A Delsarte–Yudin test of the axes through the 2-element subsets of 8 objects as a ground state of 1/r² on ℝP⁶

N = 28 undirected axes in ℝ⁷ act as classical particles. Two at an angle θ have the distance r = sin θ. The energy E sums 1/r² over all 378 pairs, and E₀ is its minimum. The candidate is the axes through the vectors in ℝ⁸ with 2 entries 6 and 6 entries −2, normalized, in the hyperplane of zero sum.

Each has squared length 96. Moving j of the positive entries, in C(2, j) C(6, j) ways, lowers the dot product by 64j, so the inner product of the unit vectors is 1 − (2/3)j. For axes these inner products are squared.

With t = cos²θ, a pair has f(t) = 1/(1 − t). The zonal polynomials of ℝP⁶ are P₁ = (7t − 1)/6, P₂ = (33t² − 18t + 1)/16, P₃ = (143t³ − 143t² + 33t − 1)/32, … Decimals are calculated from unrounded values, and then rounded.
t | partners n | f | P₁ | P₂ | P₃
1/9 | 27 | 9/8 | −1/27 | −1/27 | 25/729
So E/N = ½ Σ n f = 243/16. The candidate's structure factors S_k = 1 + Σ n P_k are S₁ = 0, S₂ = 0, S₃ = 52/27, so it's a 2-design. Any configuration's S_k are sums of squares, and for h = Σ c_k P_k,
2E/N = 28c₀ − h(1) + Σ n (f − h) + Σ_(k≥1) c_k S_k.
A bound needs h ≤ f and c₁, c₂, … ≥ 0.

Equality needs h to touch f at the candidate's value of t, tangentially. That takes degree 1, which the design's strength covers. At t = 1/9, f = 9/8 and f′ = 81/64, so the tangent is h = 261/224 + (243/224) P₁. The slack f − h = (81/64)(t − 1/9)²/(1 − t) is nonnegative on [0, 1).

Hence E₀/N ≥ (28c₀ − h(1))/2 = (28 × 261/224 − 9/4)/2. Both slack sums vanish exactly on the candidate, so it is a ground state, and E₀/N = 15.18750 exactly. Newton's products have no negative coefficient on P₁, P₂, …, so the proof works for every f with nonnegative derivatives: the candidate is universally optimal in Cohn and Kumar's sense.